Ground-space overlaps and the gap of a 4-state chain with a matrix-product ground state

On an infinite chain with the states |0⟩, |1⟩, |2⟩, |3⟩, Ω has amplitudes ⋯A(s₁)A(s₂)⋯, where
A(0) = [[0,1], [0,1]]
A(1) = [[1,−1], [0,0]]
A(2) = [[1,1], [−1,−1]]
A(3) = [[1,1], [0,0]]
In H = Σhᵢ, each h projects 2 adjacent sites on the kernel of their density matrix in Ω. Bound the bulk gap Δ.

All bounds are rounded outwards (lower ones down, upper ones up). Percentages come from the printed bounds.

The entries of A(s₁)A(s₂) give the 2-site states that occur in Ω:
(1,1): −|02⟩ + |11⟩ + 2|12⟩ + |13⟩ + |21⟩ + |23⟩ + |31⟩ + |33⟩
(1,2): |00⟩ − |02⟩ − |11⟩ + 2|12⟩ + |13⟩ + 2|20⟩ − |21⟩ + |23⟩ + 2|30⟩ − |31⟩ + |33⟩
(2,1): −|02⟩ − |21⟩ − |23⟩
(2,2): |00⟩ − |02⟩ − 2|20⟩ + |21⟩ − |23⟩
They span 4 of 16 dimensions. Products of length 1 span all 2×2 matrices and 2 sites have exactly 4 zero-energy states. So on any longer stretch those differ only by their end indices, and Ω is the infinite chain's only one.

Lower bounds. Let εₘ be the least nonzero level of m consecutive terms with open ends. Terms more than 1 apart commute, so their products are ≥ 0, and ‖h‖ ≤ 1. Squaring the block and adding its translates, as Knabe did, then gives Δ ≥ (mεₘ − 1)/(m − 1). Gosset and Mozgunov's weights j(m + 1 − j) on the terms give (25/21)(ε₄ − 1/5) at m = 4. A semidefinite program also finds a γ for which H² − γH splits into positive m-term pieces and positive distant products, so Δ ≥ γ.
m | largest matrix | εₘ ≥ | Knabe | Gosset–Mozgunov | unknowns in the program | γ | seconds
2 | 58 | 0.4407 | none | none | 33 | 0.0982 | 0.09
3 | 249 | 0.3547 | 0.0320 | 0.0759 | 1491 | 0.1733 | 4
4 | 1016 | 0.2956 | 0.0608 | 0.113 | – | not run | 0.9

The transfer map E(X) = ΣA(s)XA(s)ᵀ is [[3,1,1,4], [−1,−1,−1,0], [−1,−1,−1,0], [1,1,1,2]] on X₁₁,X₁₂,X₂₁,X₂₂. From (x + 2)x(x − 1)(x − 4) = 0 its top eigenvalue is λ = 4, with left eigenvector L = [[2,1], [1,4]] and right R = [[6,−1], [−1,2]]. The next in modulus is −2, so the correlation length is 1.44.

Inner products of n-site ground states are entries of Eⁿ:
E²: [[11,5,5,20], [−1,1,1,−4], [−1,1,1,−4], [3,1,1,8]]
E³: [[43,21,21,84], [−9,−7,−7,−12], [−9,−7,−7,−12], [15,9,9,28]]
E⁴: [[171,85,85,340], [−25,−7,−7,−60], [−25,−7,−7,−60], [55,25,25,116]]
E⁵: [[683,341,341,1364], [−121,−71,−71,−220], [−121,−71,−71,−220], [231,121,121,452]]
They fix δ = ‖G_XY G_YZ − G_XYZ‖, where G projects on the zero-energy states of adjacent stretches X, Y, Z. Following Fannes, Nachtergaele and Werner, cover the chain by blocks XY of m terms, s = |X| = |Z| sites apart. Each is at least εₘ(1 − G), and those projectors add up to an operator with gap at least 1 − 2δ. Averaging over the s placements gives Δ ≥ (s/m)εₘ(1 − 2δ):
2+1+2 sites: δ ≤ 0.559, no bound
2+2+2 sites: δ ≤ 0.252, Δ ≥ (2/3)·0.3547·0.496 ≥ 0.117
3+2+3 sites: δ ≤ 0.258, Δ ≥ (3/4)·0.2956·0.484 ≥ 0.107
Nachtergaele's martingale method instead sorts an excitation by the leftmost site Z at which it leaves the ground space. If YZ has n sites and m terms, X is infinite and δ√n < 1, then Δ ≥ εₘ(1 − δ√n)²/m:
∞+2+1 sites: δ ≤ 0.247, δ√3 ≤ 0.428, Δ ≥ 0.4407·0.572²/2 ≥ 0.0720
∞+3+1 sites: δ ≤ 0.127, δ√4 ≤ 0.254, Δ ≥ 0.3547·0.746²/3 ≥ 0.0657
∞+4+1 sites: δ ≤ 0.0623, δ√5 ≤ 0.14, Δ ≥ 0.2956·0.86²/4 ≥ 0.0546

One site has density matrix [[16,−9,−2,3], [−9,20,4,8], [−2,4,24,6], [3,8,6,12]]/72. A single mode Σₓe^(ikx)(Oₓ − ⟨O⟩)Ω is orthogonal to Ω, so Δ is at most its energy f/S, where f and S are the Fourier sums over all x of ⟨O₀†HOₓ⟩ and of the connected Cₓ = ⟨O₀†Oₓ⟩. The 9 best distinct bounds from the |s⟩⟨t|, with k the best multiple of π/2 or π/3 for each O:
O | ⟨O⟩ | C₀, C₁, C₂ | f | k | S | Δ ≤
|0⟩⟨0| | 2/9 | 14/81, 1/162, 13/648 | 361/1845 + (47/1476) cos k | π | 2/9 | 0.738
|0⟩⟨1| | −1/8 | 151/576, −1/64, 1/64 | 0.360 − (2/1845) cos k | π | 205/576 | 1.02
|1⟩⟨0| | −1/8 | 119/576, −1/64, 1/64 | 0.288 + (19/9840) cos k | π | 173/576 | 0.953
|1⟩⟨1| | 5/18 | 65/324, −5/648, 35/1296 | 179/738 + (151/5904) cos k | π | 11/36 | 0.711
|1⟩⟨3| | 1/9 | 25/162, 5/324, 1/648 | 0.206 + (79/5904) cos k | 0 | 31/162 | 1.15
|2⟩⟨1| | 1/18 | 89/324, 2/81, 5/1296 | 0.452 + (29/820) cos k | 0 | 1/3 | 1.47
|2⟩⟨2| | 1/3 | 2/9, −1/9, 1/18 | 33/205 − (217/3690) cos k | π | 2/3 | 0.330
|2⟩⟨3| | 1/12 | 23/144, −1/144, 1/288 | 863/4920 − (163/7380) cos k | 0 | 65/432 | 1.02
|3⟩⟨3| | 1/6 | 5/36, 1/72, −1/144 | 42/205 + (101/1968) cos k | 2π/3 | 5/36 | 1.30
Optimizing a plane wave of one tensor that replaces the A's on 1, 2, 3, 4 sites (12, 48, 192, 768 parameters, 5 s) gives Δ ≤ 0.186, 0.1827, 0.1826, 0.1826 at k = π.

So 0.1733 ≤ Δ ≤ 0.1826, a width of 5.1% of the upper bound. Overlapping blocks reach 64% of the upper bound, and the martingale method 39%.